Three lower bounds compared for a three-term power-law potential in three dimensions

(a) A particle in three dimensions has H = −∇² + V with V = 2r² + r/2 − 6/r (ħ²/2m = 1). E₀ is its lowest energy with angular momentum ℓ = 1. Bound E₀ by a solvable potential, by a factorization and by Temple's inequality.
(b) As in (a), with V = 2r² + 2r − 6/r.

Bounds are rounded outwards (lower ones down, upper ones up), and energy variances are rounded up. Gaps, percentages and ratios of misses come from the rounded numbers as printed.

(a) Writing ψ = rYf(r), with Y a spherical harmonic, makes f a radial function in 5 dimensions, with ∇²f = f″ + 4f′/r and weight r⁴.

The Coulomb potential V₀ = −10/r has levels eₙ = −25/(n + 2)². Since
  r(V − V₀ − 97/15) = 2r³ + r²/2 − 97r/15 + 4 = 2r(r − 7/8)² + 4(r − 1)² + r/480 ≥ 0
min–max gives E₀ ≥ −25/4 + 97/15 = 13/60.

For real W(r), integrating ‖f′ + Wf‖² by parts gives H = A†A + U, with A = d/dr + W and U = V + div W − W², where div W = W′ + 4W/r (it is enough to treat f that vanish near r = 0). As A†A ≥ 0, E₀ ≥ inf U, and a number lies under U if the difference can be written with no negative term. With W = kr + b + a/r, U = (2 − k²)r² + (1/2 − 2bk)r − 2ak − b² + 5k + (−2ab + 4b − 6)/r + (3a − a²)/r², and inf U is largest near a = 0.0702, b = 1.23 and k = 1.14. For W = 9r/8 + 5/4 + 1/(16r),
  div W = 45/8 + 5/r + 3/(16r²) and W² = 81r²/64 + 45r/16 + 109/64 + 5/(32r) + 1/(256r²)
  U = 47r²/64 − 37r/16 + 251/64 − 37/(32r) + 47/(256r²)
  r²(U − 41/30) = 47r⁴/64 − 37r³/16 + 2453r²/960 − 37r/32 + 47/256 = (47/64)(r² − 74r/47 + 1/2)² + r²/2820 ≥ 0
so E₀ ≥ 41/30 > 1.366.

Let E₁ be the next level in this sector. The isotonic potential V₀ = 49r²/25 − 2/r² has levels eₙ = (7/5)(4n + 3). Since
  r²(V − V₀ + 9/2) = r⁴/25 + r³/2 + 9r²/2 − 6r + 2 = (9/2)(r − 2/3)² + r⁴/25 + r³/2 ≥ 0
min–max gives E₁ ≥ 49/5 − 9/2 = 53/10. If E₁ ≥ ρ, then (H − E₀)(H − ρ) ≥ 0, so a state of mean energy η < ρ and variance σ² gives Temple's bounds η − σ²/(ρ − η) ≤ E₀ ≤ η.

For f = (1 + 2r)φ with φ = e^(−3r), (H − 2)f = (4r³ + 3r² − 43r/2 + 13 − 2/r)φ. Averaging over the normalized φ², ⟨rⁿ⁺¹⟩/⟨rⁿ⟩ = (n + 5)/6, so ⟨1/r²⟩ = 3, ⟨1/r⟩ = 3/2, ⟨r⟩ = 5/6, ⟨r²⟩ = 5/6, ⟨r³⟩ = 35/36, ⟨r⁴⟩ = 35/27, ⟨r⁵⟩ = 35/18 and ⟨r⁶⟩ = 175/54. Then
  ‖f‖² = ⟨4r² + 4r + 1⟩ = 10/3 + 10/3 + 1 = 23/3
  (f, (H − 2)f) = ⟨8r⁴ + 10r³ − 40r² + 9r/2 + 9 − 2/r⟩ = 280/27 + 175/18 − 100/3 + 15/4 + 9 − 3 = −377/108
  ‖(H − 2)f‖² = ⟨16r⁶ + 24r⁵ − 163r⁴ − 25r³ + 2097r²/4 − 571r + 255 − 52/r + 4/r²⟩ = 1400/27 + 140/3 − 5705/27 − 875/36 + 3495/8 − 2855/6 + 255 − 78 + 12 = 311/24
so η = 2 + (−377/108)/(23/3) = 1279/828 and σ² = (311/24)/(23/3) − (377/828)² < 1.49. Thus E₀ ≥ 1279/828 − 1.49/(53/10 − 1279/828) > 1.147.

So 1.366 ≤ E₀ ≤ 1.545, a gap of 3.0% of the kinetic energy (6.03). Numerically (uncertified) E₀ ≈ 1.3993. On the same scale the lower bounds 0.216, 1.366 and 1.147 miss it by 20%, 0.55% and 4.2%, and the upper by 2.4%. Here the factorization comes 0.2523/0.0333 ≈ 7.6 times closer than Temple's inequality.

(b) The Coulomb potential V₀ = −10/r has levels eₙ = −25/(n + 2)². Since
  r(V − V₀ − 47/6) = 2r³ + 2r² − 47r/6 + 4 = (r − 5/6)²(2r + 23/6) + (3/2)(r − 17/18)² ≥ 0
min–max gives E₀ ≥ −25/4 + 47/6 = 19/12.

With W = kr + b + a/r, U = (2 − k²)r² + (2 − 2bk)r − 2ak − b² + 5k + (−2ab + 4b − 6)/r + (3a − a²)/r², and inf U is largest near a = 0.0359, b = 1.36 and k = 1.25. For W = 5r/4 + 27/20 + 1/(25r),
  div W = 25/4 + 27/(5r) + 3/(25r²) and W² = 25r²/16 + 27r/8 + 769/400 + 27/(250r) + 1/(625r²)
  U = 7r²/16 − 11r/8 + 1731/400 − 177/(250r) + 74/(625r²)
  r²(U − 1399/500) = 7r⁴/16 − 11r³/8 + 3059r²/2000 − 177r/250 + 74/625 = (7/16)(r² − 11r/7 + 1/2)² + (163/14000)(r − 287/326)² + 1/815000 ≥ 0
so E₀ ≥ 1399/500 = 2.798.

The Coulomb potential V₀ = −16/r has levels eₙ = −64/(n + 2)². Since
  r(V − V₀ − 68/5) = 2r³ + 2r² − 68r/5 + 10 = (r − 6/5)²(2r + 32/5) + (2/5)(r − 7/5)² ≥ 0
min–max gives E₁ ≥ −64/9 + 68/5 = 292/45 > 19/3.

For f = φ = e^(−5r/2), (H + 25/4)f = (2r² + 2r + 4/r)φ. Averaging over the normalized φ², ⟨rⁿ⁺¹⟩/⟨rⁿ⟩ = (n + 5)/5, so ⟨1/r²⟩ = 25/12, ⟨1/r⟩ = 5/4, ⟨r⟩ = 1, ⟨r²⟩ = 6/5, ⟨r³⟩ = 42/25 and ⟨r⁴⟩ = 336/125. Then
  (f, (H + 25/4)f) = ⟨2r² + 2r + 4/r⟩ = 12/5 + 2 + 5 = 47/5
  ‖(H + 25/4)f‖² = ⟨4r⁴ + 8r³ + 4r² + 16r + 16 + 16/r²⟩ = 1344/125 + 336/25 + 24/5 + 16 + 16 + 100/3 = 35372/375
so η = −25/4 + 47/5 = 63/20 and σ² = 35372/375 − (47/5)² = 2237/375. Thus E₀ ≥ 63/20 − (2237/375)/(19/3 − 63/20) = 24373/19100 > 1.276.

So 2.798 ≤ E₀ ≤ 3.150, a gap of 5.3% of the kinetic energy (6.69). Numerically (uncertified) E₀ ≈ 2.8195. On the same scale the lower bounds 1.583, 2.798 and 1.276 miss it by 18%, 0.32% and 23%, and the upper by 4.9%. Here the factorization comes 1.2365/0.0215 ≈ 58 times closer than the solvable potential.